Inner projections for two particles on a 3-sphere, with softened dipolar repulsion

Two spin-½ fermions on the surface of a 3-sphere in ℝ⁴ have H = −½(∇₁² + ∇₂²) + V, with V = 2/(1 + r³) along the chord r, for unit radius. E is the lowest level of symmetry ³Dᵉ, whose states are functions of r times x₁y₁ − x₂y₂.

Bounds are rounded outwards (lower ones down, upper ones up). Gaps come from the printed numbers.

Write the state as f(r) times the free state with orbital momenta 0 and 2. On f, H = 4 + K + V, and means ⟨…⟩ have the weight r⁴(4 − r²)^(3/2) on [0, 2]. Here Krᵏ = ¼k(k + 8) rᵏ − k(k + 3) rᵏ⁻², so Kr² = −10 + 5r² and Kr³ = −18r + (33/4)r³. Its levels are 0, 5, 12, … ⟨Krᵏ⟩ = 0 and ⟨r⟩ = μ = (4096/945)/π ≈ 1.379680 give ⟨r²⟩ = 2, ⟨r³⟩ = (24/11)μ, ⟨r⁴⟩ = 14/3, ⟨r⁵⟩ = (768/143)μ, ⟨r⁶⟩ = 12, ⟨r⁷⟩ = (2048/143)μ, ⟨r⁸⟩ = 33 and ⟨r⁹⟩ = (98304/2431)μ.

Schwarz's inequality gives V ≥ |g⟩⟨g|/⟨g²/V⟩ for any g. Choosing g = (K − ε)f makes this weaker repulsion solvable: it lifts as many of K's levels above ε as the quadratic form G = ⟨fg⟩ + ⟨g²/V⟩ has negative directions. Try f = 1, with Kf = 0 and 1/V = (1 + r³)/2:
⟨(1 + r³)f²⟩ = ⟨1 + r³⟩ = 1 + (24/11)μ.
So G ≈ 2.0051ε² − ε, negative from 0 to 0.499. Hence E − 4 ≥ 0.498.

At ε = 0.6, one level must be lifted:
f = 1 + 0.18r² − 0.043r³
g = −2.4 + 0.774r + 0.792r² − 0.32895r³
⟨fg⟩ ≈ −0.883683
⟨g²/V⟩ ≈ 0.883500.
G ≈ −0.000183 < 0, so E − 4 ≥ 0.6. Bazley's projection on 1, 2, 4, 8 and 16 of K's eigenfunctions gives 0.498, 0.589, 0.600778, 0.60080534 and 0.600805886.

Building f from the first n of 1, r², r³, …, with Rayleigh–Ritz in the same, encloses E − 4. Gaps are relative to V's shift of this level, about 0.601.
n | lower | upper | gap | time
2 | 0.589 | 0.602 | 2.2% | 10 ms
3 | 0.60059 | 0.60082 | 0.038% | 10 ms
4 | 0.600726 | 0.600809 | 0.014% | 10 ms
6 | 0.60080532 | 0.60080590 | 9.7×10⁻⁵% | 20 ms
8 | 0.600805831 | 0.600805888 | 9.5×10⁻⁶% | 40 ms
So, with Bazley's lower bound, 4.600805886 ≤ E ≤ 4.600805888.